The fourth gap of the optical superlattice 0.6 cos 2x + 1.5 cos 4x

An atom on the infinite line has H = −d²/dx² + V with V = 0.6 cos 2x + 1.5 cos 4x, of period π, in recoil units. Bound the gap between bands 4 and 5.

Bounds are rounded outwards (lower ones down, upper ones up). Percentages, and bounds on the gap for this V, come from the printed numbers.

V is even, so by Floquet theory gap n lies between the levels aₙ and bₙ that grow out of cos nx and sin nx. Here they are a₄ and b₄, of period π. Subdividing the period proves V ≥ v = −1.54, against −2.1 from the amplitudes alone.

a₄ is the third level among 1, cos 2x, cos 4x, …, where
V × 1 = 0.6 cos 2x + 1.5 cos 4x
V cos 2x = 0.3 + 0.75 cos 2x + 0.3 cos 4x + 0.75 cos 6x
V cos 4x = 0.75 + 0.3 cos 2x + 0.3 cos 6x + 0.75 cos 8x
V cos 6x = 0.75 cos 2x + 0.3 cos 4x + 0.3 cos 8x + 0.75 cos 10x
V cos 8x = 0.75 cos 4x + 0.3 cos 6x + 0.3 cos 10x + 0.75 cos 12x
Twice the mean of f(H − E)g, for f and g up to cos 8x, is the matrix

  [−2E, 0.6, 1.5, 0, 0]
  [0.6, 4.75 − E, 0.3, 0.75, 0]
  [1.5, 0.3, 16 − E, 0.3, 0.75]
  [0, 0.75, 0.3, 36 − E, 0.3]
  [0, 0, 0.75, 0.3, 64 − E]

At E = 16.0628 its pivots in Gaussian elimination (exact in sign) are −32.1, −11.3, 0.0168, 13.8 and −0.0282. As three are negative, min–max gives a₄ < 16.0628. On the omitted waves H − E ≥ q² + v − E, where q ≥ 10 is the wave number. So the Schur complement is at least the matrix minus Σ uuᵀ/(q² + v − E), with u each wave's column of couplings. For the lower bound take E = 16.06278:

omitted | u | denominator
cos 10x | (0, 0, 0, 0.75, 0.3) | 100 − 1.54 − 16.06278 = 82.39722
cos 12x | (0, 0, 0, 0, 0.75) | 144 − 1.54 − 16.06278 = 126.39722

The entries that change are
(4, 4): 19.93722 − 0.5625/82.39722 ≈ 19.930393
(4, 5): 0.3 − 0.225/82.39722 ≈ 0.297269
(5, 5): 47.93722 − 0.09/82.39722 − 0.5625/126.39722 ≈ 47.931677

The pivots become −32.1, −11.3, 0.0168, 13.8 and 0.0368. As only two are negative, a₄ ≥ 16.06278.

b₄ is the second level among sin 2x, sin 4x, sin 6x, …, where
V sin 2x = −0.75 sin 2x + 0.3 sin 4x + 0.75 sin 6x
V sin 4x = 0.3 sin 2x + 0.3 sin 6x + 0.75 sin 8x
V sin 6x = 0.75 sin 2x + 0.3 sin 4x + 0.3 sin 8x + 0.75 sin 10x
V sin 8x = 0.75 sin 4x + 0.3 sin 6x + 0.3 sin 10x + 0.75 sin 12x
V sin 10x = 0.75 sin 6x + 0.3 sin 8x + 0.3 sin 12x + 0.75 sin 14x
Up to sin 10x the matrix is

  [3.25 − E, 0.3, 0.75, 0, 0]
  [0.3, 16 − E, 0.3, 0.75, 0]
  [0.75, 0.3, 36 − E, 0.3, 0.75]
  [0, 0.75, 0.3, 64 − E, 0.3]
  [0, 0, 0.75, 0.3, 100 − E]

At E = 15.99046 its pivots are −12.7, 0.0166, 14.0, 0.0113 and −14.6. As two are negative, b₄ < 15.99046. For the lower bound take E = 15.99045:

omitted | u | denominator
sin 12x | (0, 0, 0, 0.75, 0.3) | 144 − 1.54 − 15.99045 = 126.46955
sin 14x | (0, 0, 0, 0, 0.75) | 196 − 1.54 − 15.99045 = 178.46955

The entries that change are
(4, 4): 48.00955 − 0.5625/126.46955 ≈ 48.005102
(4, 5): 0.3 − 0.225/126.46955 ≈ 0.298221
(5, 5): 84.00955 − 0.09/126.46955 − 0.5625/178.46955 ≈ 84.005687

The pivots become −12.7, 0.0166, 14.0, 0.0483 and 61.1. As only one is negative, b₄ ≥ 15.99045.

So 0.07232 ≤ a₄ − b₄ ≤ 0.07235. With other numbers of waves in each sector:

waves | b₄ | a₄ | uncertainty/gap | time
3 | [15.990, 16.003] | [16.061, 16.080] | 44% | 3 ms
4 | [15.9904583, 15.9904628] | [16.062, 16.075] | 18% | 2 ms
5 | [15.9904584, 15.9904596] | [16.0627888, 16.0627933] | 0.0079% | 2 ms
6 | [15.99045848, 15.99045849] | [16.0627889, 16.0627900] | 0.0015% | 2 ms
7 | [15.99045848, 15.99045849] | [16.06278892, 16.06278893] | 2.8×10⁻⁵% | 1 ms

The gap therefore lies in [0.07233043, 0.07233045]. Against a₄ ≈ 16.062788929 (from a more precise calculation), the upper bound from five waves, 16.062793226, is 0.000004297 too high and the lower one, 16.062788844, is 0.000000085 too low. Using the smallest denominator throughout would leave it 0.000000656 too low. Aronszajn's projection of V − v on the same waves leaves it 0.000000047 too low.

Perturbatively, a₄ − b₄ is about twice the amplitude for scattering from wave number −4 to 4. Keeping only forward steps:
−4 → −2 → 0 → 2 → 4: 0.3×0.3×0.3×0.3/(12×16×12) ≈ 3.516×10⁻⁶
−4 → −2 → 0 → 4: 0.3×0.3×0.75/(12×16) ≈ 0.0003516
−4 → −2 → 2 → 4: 0.3×0.75×0.3/(12×12) ≈ 0.0004688
−4 → 0 → 2 → 4: 0.75×0.3×0.3/(16×12) ≈ 0.0003516
−4 → 0 → 4: 0.75×0.75/16 ≈ 0.03516
Twice their sum is about 0.0727, which is 1.01 times the true value.

Changing one amplitude:

amplitude of cos 4x | a₄ − b₄
−1.5 | [0.0676, 0.0677]
0 | [0.000007, 0.000008]
0.75 | [0.0187, 0.0188]
1.5 | [0.0723, 0.0724]
3 | [0.281, 0.282]
4.5 | [0.618, 0.619]